Raising a 2-RDM bound without knowing the answer: 6 electrons in 6 orbitals of BeN⁻ at 2.90 Å

BeN⁻, with its nuclei 2.90 Å apart along z. We keep 6 electrons in 6 localized ROHF/cc-pVDZ orbitals of the triplet, and freeze the other 6. Filled in the mean field: 1 = px(N), 2 = s(Be). Half filled: 3 = pz(N), 4 = py(N). Empty: 5 = py(Be), 6 = pz(Be).

H = Σ h_pq E_pq + ½ Σ (pq|rs)(E_pq E_rs − δ_qr E_ps), where E_pq = a_p†a_q + b_p†b_q, and a and b annihilate up and down electrons. Our bounds are for this finite model, defined by these rounded integrals, with h_pq = h_qp, (pq|rs) = (qp|rs) = (rs|pq) and all others zero. All energies are in millihartree.
h11 = −2012, h22 = −1131, h33 = −2044, h44 = −2079, h55 = −1032, h66 = −1203, h23 = 110, h26 = −117, h36 = −232, h45 = 87
(11|11) = 586, (11|22) = 165, (11|33) = 530, (11|44) = 552, (11|55) = 176, (11|66) = 244, (22|22) = 338, (22|33) = 177, (22|44) = 162, (22|55) = 334, (22|66) = 320, (33|33) = 589, (33|44) = 553, (33|55) = 187, (33|66) = 266, (44|44) = 642, (44|55) = 175, (44|66) = 245, (55|55) = 364, (55|66) = 321, (66|66) = 362
(12|12) = 2, (13|13) = 29, (14|14) = 30, (15|15) = 1, (16|16) = 5, (23|23) = 7, (24|24) = 1, (25|25) = 71, (26|26) = 58, (34|34) = 30, (35|35) = 2, (36|36) = 47, (45|45) = 5, (46|46) = 5, (56|56) = 20
(11|23) = −30, (11|26) = 30, (11|36) = 99, (11|45) = −36, (22|23) = 12, (22|26) = −10, (22|36) = −37, (22|45) = 10, (33|23) = −33, (33|26) = 33, (33|36) = 110, (33|45) = −35, (44|23) = −31, (44|26) = 30, (44|36) = 107, (44|45) = −45, (55|23) = 7, (55|26) = 11, (55|36) = −33, (55|45) = 11, (66|23) = −5, (66|26) = 26, (66|36) = −21, (66|45) = 3
(12|13) = −2, (12|16) = 1, (13|16) = 7, (14|15) = −3, (23|26) = −17, (23|36) = −8, (23|45) = 2, (24|25) = 5, (24|34) = −2, (24|56) = 2, (25|34) = −2, (25|35) = 4, (25|46) = 2, (25|56) = 11, (26|36) = 1, (34|35) = −2, (34|46) = 8, (34|56) = −3, (35|46) = −1, (35|56) = −4, (36|45) = −13, (46|56) = 2

We want a good lower bound on the energy E of the lowest triplet, and will compare with a trial state only at the end. The variational 2-RDM (two-electron reduced density matrix) lower bound, or bootstrap, is a semidefinite program. Its unknowns are the one- and two-body moments (expectation values), and it minimizes ⟨H⟩ under conditions that the true state meets. The moments that it finds, the minimizer, need not be those of any state. They can be taken real, and averaged over spin rotations and the changes of orbitals' signs that leave H unchanged. For an open shell, averaging over rotations makes the program smaller but the bound weaker. We start with the sum rules ⟨N⟩ = 6, ⟨E_pq N⟩ = 6⟨E_pq⟩ and ⟨S²⟩ = 2, and with ⟨O†O⟩ ≥ 0 for every O that removes two electrons (the P condition), adds two (Q) or moves one (G). At each step we try further conditions, going on to larger ones, up to a limit, if none gains much. We shortlist them by their results, and from that list keep the cheapest that gains at least two thirds as much as the best.

For orbital 1, say, α1 = a1†a1, β1 = b1†b1, α1′ = 1 − α1, n1 = E11, m1 = 2 − n1, q1 = n1 − 1, S1 is its spin, and s1 projects on single occupation. Numbers are computed in floating point unless they are called proved. Proved bounds are rounded outwards. Unproved energies and gains can be off by 1 in their last digit, as we round them so that they add up. Working uses the printed numbers, an expectation value given without working uses the unrounded moments, and a 0 may be a small number rounded.

Step 1. P, Q and G give −5598.725. We show a few of the moments, rounded, in units of 10⁻⁴.
moment | meaning | minimizer
q3 | excess electrons in pz(N) | 5728
n5 | electrons in py(Be) | 2227
q4 | excess electrons in py(N) | 2106
m2n5 | holes in s(Be) times electrons in py(Be) | 2699
m2n6 | holes in s(Be) times electrons in pz(Be) | 2078
q3n5 | excess electrons in pz(N) times electrons in py(Be) | 1422
S1·S4 | spin correlation of px(N) and py(N) | 1915
S4·S5 | spin correlation of py(N) and py(Be) | −1166
S1·S3 | spin correlation of px(N) and pz(N) | 973
E52² | a pair from s(Be) to py(Be) | −4071
E62² | a pair from s(Be) to pz(Be) | −3316
E63² | a pair from pz(N) to pz(Be) | −2531

Erdahl's T1 condition is ⟨O†O + OO†⟩ ≥ 0 for any sum O of products of three annihilators. The three-body terms cancel. T2 is like T1, but for products of a creator followed by two annihilators. The negative eigenvalues of the whole T1 matrix, over spin orbitals, add up to −10056 in those units, with most weight on products of the orbitals 256 (19%), 245 (12%), 236 (11%) and 136 (5%). Those of T2 add up to −28939, led by 6†36 (6%), 3†25 (5%), 5†45 (5%) and 2†23 (4%).

To find the numbered tests, we scan thousands of simple inequalities at the minimizer, and pick a few that it breaks, favouring short ones with a large estimated gain.

(1) X = q1 + q3 + q4, the electrons in px(N), pz(N) and py(N) less 3, takes integer values, so X² ≥ X.
⟨X⟩ = ⟨q1 + q3 + q4⟩ = 104 + 5728 + 2106 = 7938
⟨X²⟩ = ⟨3 − s1 − s3 − s4 + 2 q1q3 + 2 q1q4 + 2 q3q4⟩ = 30000 − 9893 − 3757 − 7861 + 2(−119) + 2(−111) + 2(−384) = 7261
⟨½X(X − 1)⟩ = ½(7261) − ½(7938) = −338.5, which is impossible.

(2) W = 3 S3·S6 + S4·S6 vanishes unless pz(Be) has an unpaired electron. If only orbital 3 has one too, W ≥ −9/4, and if only 4 has, W ≥ −¾. If both have, W is 1 in the quartet and −1 ± ½√7 in the doublets. So, rounding down, W ≥ −(19/8) s6.
⟨(19/8) s6 + 3 S3·S6 + S4·S6⟩ = (19/8)(680) + 3(−732) + (−387) = −968, which is impossible.

(3) This tests the spins and occupations of s(Be), py(Be) and pz(Be) with the T1 operators u = b2a5a6, v = a2b5a6 and w = a2b2a5, writing (u,v) for ⟨u†v + vu†⟩.
(u,u) = ⟨β2α5α6 + β2′α5′α6′⟩ = ⟨β2′ − β2′α5 − β2′α6 + α5α6⟩ = 1013 − 725 − 545 + 128 = −129, which is already impossible
(v,v) = ⟨α2β5α6 + α2′β5′α6′⟩ = ⟨α2′ − α2′β5 − α2′α6 + β5α6⟩ = 1013 − 725 − 494 + 113 = −93, which is already impossible
(w,w) = ⟨α2β2α5 + α2′β2′α5′⟩ = ⟨α5 + α2′β2′ − α2′α5 − β2′α5⟩ = 1114 + 845 − 624 − 725 = 610
(u,v) = ⟨−a2†b5†b2a5⟩ = 101
(u,w) = ⟨−a6†a2β2′ + a6†a2α5⟩ = −(−136) + 39 = 175
(v,w) = ⟨a6†b5†b2a5⟩ = −57
For O = 3u − 2v − w, (O,O) = 9(−129) + 4(−93) + 610 − 12(101) − 6(175) + 4(−57) = −3413, which is impossible.

T2′ extends T2 by letting each of its two squares add its own single annihilators, on any of the same orbitals, to O. Braces limit O to some orbitals. Three sets in braces give the orbitals for each of O's three factors. Doublet or quartet limits O to that spin. We can ask that a few orbitals have a positive reduced density matrix, with only the electron numbers and spins that the other orbitals can complete. Its higher moments are new unknowns, shared with any other condition on those orbitals.
A condition's cost is its number of Lagrange multipliers: one for an equation or inequality, and r(r + 1)/2 for each spin block with r rows, which makes 2034 for P, Q and G. Its least eigenvalue is that of its matrix at the current minimizer, in the moments' units, with a row for each distinct product of operators. Its gain is the rise in the bound when we add it and solve again. A density matrix has a row for each allowed state. Higher moments are chosen to make the least eigenvalue as large as possible, even where kept conditions share them.
To search for good orbitals for a type of condition, we estimate the gains of many choices, solve with up to three of the most promising, and list the best. Other candidates may just take the orbitals of a numbered test. In all we solve with 14 conditions, and list 10.
condition | cost | least eigenvalue | gain
(3) alone | 1 | – | 2.212
(1) alone | 1 | – | 1.269
(1) for every choice of orbitals | 20 | – | 1.269
T1 on {2,5,6} | 37 | −265 | 4.016
doublet T1 on {2}{5,6}{2,3,5} | 45 | −287 | 5.950
(2) for every choice of orbitals | 120 | – | 0.918
(3) for every choice of orbitals | 120 | – | 2.724
T2′ on {2,6}†{6}{2,3,6} | 146 | −181 | 1.030
density matrices of {1,3,6} and {2,3,6} | 206 | −37 | 6.141
density matrices of all pairs | 225 | −141 | 2.277
We keep doublet T1 on {2}{5,6}{2,3,5}, and the bound rises to −5592.775.

Step 2. The unit is now 10⁻³. From here on we mostly pick moments that have changed a lot, or that a test below depends on.
moment | meaning | last minimizer | minimizer
m2 | holes in s(Be) | 203 | 189
n6 | electrons in pz(Be) | 186 | 162
q3 | excess electrons in pz(N) | 573 | 670
s3 | pz(N) singly occupied | 376 | 279
E32 | an electron from s(Be) to pz(N) | −88 | −94

The negative eigenvalues of T1 add up to −681, led by 256 (18%), 245 (12%), 346 (6%) and 345 (5%). Those of T2 add up to −2058, led by 6†36 (7%), 5†45 (5%), 6†46 (5%) and 3†25 (4%).

(4) The spin of px(N) can couple to s(Be) only while that holds one electron, and S1·S2 is −¾ in a singlet and ¼ in a triplet. So S1·S2 ≤ ¼ s2.
⟨¼ s2 − S1·S2⟩ = ¼(41) − 38 = −27.75, which is impossible.

(5) The spin of pz(Be) can't pair fully with px(N), pz(N) and py(N) at once. They have spin j ≤ 3/2, and its product with a spin ½ is at least −(j + 1)/2. So S6·(S1 + S3 + S4) ≥ −(5/4) s6.
⟨(5/4) s6 + S1·S6 + S3·S6 + S4·S6⟩ = (5/4)(68) + (−33) + (−63) + (−39) = −50, which is impossible.

We solve with 11 conditions, and list 7.
condition | cost | least eigenvalue | gain
(5) alone | 1 | – | 0.359
(4) for every choice of orbitals | 30 | – | 0.488
T1 on {2,3,6} | 37 | −16 | 0.730
doublet T1 on {2,3}{2,6}{4,5} | 105 | −29 | 2.900
density matrices of {1,3,6} and {2,3,6} | 206 | −2.0 | 4.568
quartet T2 on {2,4,5,6}†{3,5,6}{4,5,6} | 300 | −22 | 1.161
T2′ on {2,3,6}†{2,6}{3,6} | 423 | −13 | 0.989
We keep the density matrices of {1,3,6} and {2,3,6}, and the bound rises to −5588.207.

Step 3. The unit is now 10⁻⁴.
moment | meaning | last minimizer | minimizer
q4 | excess electrons in py(N) | 1606 | 1891
s3 | pz(N) singly occupied | 2792 | 3323
q1q4 | excess electrons in px(N) times excess electrons in py(N) | −150 | −223
q3n6 | excess electrons in pz(N) times electrons in pz(Be) | −666 | −178
E63E45 | electrons from pz(N) to pz(Be) and from py(Be) to py(N) | −1543 | −1176

The negative eigenvalues of T1 add up to −4997, led by 256 (21%), 245 (13%), 125 (7%) and 114 (5%). Those of T2 add up to −13663, led by 5†45 (9%), 4†25 (6%), 2†12 (5%) and 2†24 (5%).

(6) X = q1 + q4, the electrons in px(N) and py(N) less 2, takes integer values, so X² ≥ X.
⟨X⟩ = ⟨q1 + q4⟩ = 231 + 1891 = 2122
⟨X²⟩ = ⟨2 − s1 − s4 + 2 q1q4⟩ = 20000 − 9764 − 8064 + 2(−223) = 1726
⟨½X(X − 1)⟩ = ½(1726) − ½(2122) = −198, which is impossible.

A triangle inequality says that the probabilities of an occupation pattern on three spin orbitals and of its opposite have a nonnegative sum.
We solve with 13 conditions, and list 8.
condition | cost | least eigenvalue | gain
density matrix of {1,4} | 15 | −25 | 0.220
doublet T1 on {2,3}{2,6}{4,5} | 105 | −188 | 2.480
T1 on {2,3,5,6} | 220 | −107 | 1.441
density matrices of all pairs | 225 | −98 | 1.420
doublet T1 on {2,3}{4,5}{2,3,4,6} | 253 | −295 | 2.720
all triangle inequalities | 440 | −228 | 0.187
T2′ on {1,4}†{2,6}{1,4,5} | 673 | −314 | 0.541
quartet T2 on {2,3,4,5}†{2,4,5,6}{3,4,5,6} | 820 | −280 | 0.443
We keep doublet T1 on {2,3}{2,6}{4,5}, and the bound rises to −5585.727.

Step 4.
moment | meaning | last minimizer | minimizer
m2 | holes in s(Be) | 1735 | 1594
n5 | electrons in py(Be) | 1749 | 1655
S1·S5 | spin correlation of px(N) and py(Be) | −208 | −74
S2·S4 | spin correlation of s(Be) and py(N) | 315 | 170
E63 | an electron from pz(N) to pz(Be) | −1689 | −1670

The negative eigenvalues of T1 add up to −3995, led by 256 (16%), 245 (10%), 125 (8%) and 236 (7%). Those of T2 add up to −10999, led by 5†45 (9%), 2†12 (6%), 4†25 (6%) and 1†25 (4%).

(7) The spin of py(N) can couple to py(Be) only while that holds one electron. So S4·S5 ≥ −¾ s5.
⟨¾ s5 + S4·S5⟩ = ¾(694) + (−772) = −251.5, which is impossible.

(8) This tests the amplitude for moving an electron from s(Be) to pz(N) with the T1 operators u = a2a5a6 and v = a3a5a6.
(u,u) = ⟨α2α5α6 + α2′α5′α6′⟩ = ⟨α2′ − α2′α5 − α2′α6 + α5α6⟩ = 797 − 565 − 369 + 41 = −96, which is already impossible
(v,v) = ⟨α3α5α6 + α3′α5′α6′⟩ = ⟨1 − α3 − α5 − α6 + α3α5 + α3α6 + α5α6⟩ = 10000 − 8226 − 828 − 761 + 635 + 191 + 41 = 1052
(u,v) = ⟨−a3†a2 + a3†a2α5 + a3†a2α6⟩ = −(−296) + (−93) + (−50) = 153
For O = 5u − v, (O,O) = 25(−96) + 1052 − 10(153) = −2878, which is impossible.

Three-positivity is ⟨O†O⟩ ≥ 0 for every O with terms of degree one and three, with the three-body moments as new unknowns.
We solve with 17 conditions, and list 10.
condition | cost | least eigenvalue | gain
(7) alone | 1 | – | 0.093
density matrix of {4,5} | 15 | −42 | 0.097
T1 on {2,3,5,6} | 220 | −125 | 0.263
doublet T1 on {2,3}{4,5}{2,3,4,6} | 253 | −126 | 0.240
quartet T2 on {2,4,5,6} | 300 | −224 | 0.253
T2′ on {2,3,6}†{1}{2,3,6} | 396 | −435 | 0.370
density matrices of {1,2,3}, {1,2,6}, {1,4,5} and {4,5,6} | 412 | −35 | 1.251
doublet T1 on {3,5,6}{2,3,4,5}{2,3,4,6} | 741 | −240 | 1.093
density matrix of {2,3,5,6} | 813 | −4.2 | 7.547
three-positivity on {1,4,5} | 1094 | −178 | 0.465
The last addition has cut the gain of doublet T1 on {2,3}{4,5}{2,3,4,6} from 2.720 to 0.240. We keep the density matrix of {2,3,5,6}, and the bound rises to −5578.180.

Step 5. The unit is now 10⁻³.
moment | meaning | last minimizer | minimizer
q3 | excess electrons in pz(N) | 645 | 852
s3 | pz(N) singly occupied | 313 | 122
S1·S4 | spin correlation of px(N) and py(N) | 196 | 233
S1·S5 | spin correlation of px(N) and py(Be) | −7 | 17
E63E45 | electrons from pz(N) to pz(Be) and from py(Be) to py(N) | −120 | −43

The negative eigenvalues of T1 add up to −212, led by 125 (21%), 245 (20%), 445 (10%) and 145 (7%). Those of T2 add up to −806, led by 5†45 (15%), 4†25 (8%), 5†15 (8%) and 2†12 (6%).

(9) While px(N) holds one electron, the other orbitals have spin ½ or 3/2, to make 1 in all. Then S1·S = ½(S² + S1² − (S − S1)²) is 1 or −½. So S1·S ≤ s1.
⟨S1·S⟩ = ⟨¾ s1 + S1·S2 + S1·S3 + S1·S4 + S1·S5 + S1·S6⟩ = ¾(987) + 21 + 29 + 233 + 17 + (−22) ≈ 1018
⟨s1 − S1·S⟩ = 987 − 1018 = −31, which is impossible.

We solve with 20 conditions, and list 12. From a long list like this one we also drop some at random, but never the best of all.
condition | cost | least eigenvalue | gain
(9) alone | 1 | – | 0.261
(9) for every choice of orbitals | 6 | – | 0.288
quartet T2 on {5}†{2,4,5,6}{3,4,5,6} | 55 | −27 | 0.527
T2′ on {5}†{1,5}{4,5} | 97 | −29 | 0.616
quartet T2 on {5}†{1,3,4,5,6}{2,3,4,5,6} | 120 | −27 | 0.527
density matrices of all pairs | 225 | −7.2 | 0.706
density matrices of {1,2,3}, {1,2,6}, {1,4,5} and {4,5,6} | 412 | −3.5 | 1.381
all triangle inequalities | 440 | −27 | 0.659
T1 on {1,2,4,5,6} | 875 | −24 | 0.789
three-positivity on {2,4,5} | 1094 | −18 | 0.915
T2 on {2,4,5,6}†{1,4}{1,2,4,5} | 1386 | −34 | 0.926
all of T1 | 2695 | −24 | 1.461
We keep the density matrices of {1,2,3}, {1,2,6}, {1,4,5} and {4,5,6}, and the bound rises to −5576.799.

We stop here, as the conditions' gains have become small next to their total so far.

How much is still missing? The bound has risen by 21.926, while the sum of T2's negative eigenvalues, in units of 10⁻³, has gone from −2894 to −142. But that sum can't see what T2 itself misses, so a small one doesn't mean a small gap. To know, we need an upper bound.
A configuration lists the number of electrons in each orbital. The upper bound comes from a trial state, here the lowest triplet eigenvector, at −5573.003. Its main configurations, with their weights rounded down, are 122100 89.3%, 121101 4.4%, 102120 3.9%, 120102 0.85%, 102102 0.83%, 101121 0.19%. So the gap was 25.722 and is now 3.796, with 85% of it closed.

These five additions cost 1581. Leaving out each addition in turn would lose 0.000, 0.382, 0.931, 7.677 and 1.381. So doublet T1 on {2}{5,6}{2,3,5} could now be dropped. For comparison, P, Q and G would leave 12.769 with all of T1 at a cost of 2695, or 8.604 with all of T2′ at a cost of 30201.

For the member of the multiplet with Sz = S, which S₊ annihilates, instead of the average over rotations, P, Q and G alone would cost 5772 and leave an energy gap of 15.891.

For the conditions that we kept, the Lagrange multipliers write H as a constant plus terms with nonnegative expectation values (a sum-of-squares certificate, too long to print). Rounding them and the trial state, checking in exact arithmetic and rounding the result outwards proves −5576.799 ≤ E ≤ −5573.002.
Evaluating the certificate in the trial state shows where the remaining gap is, rounded so as to add up: 0.189 in P, 0.345 in Q, 1.920 in G, 0.220 in the density matrices of {1,3,6} and {2,3,6}, 0.390 in doublet T1 on {2,3}{2,6}{4,5}, 0.540 in the density matrix of {2,3,5,6} and 0.192 in the density matrices of {1,2,3}, {1,2,6}, {1,4,5} and {4,5,6}. The other condition has under 0.001.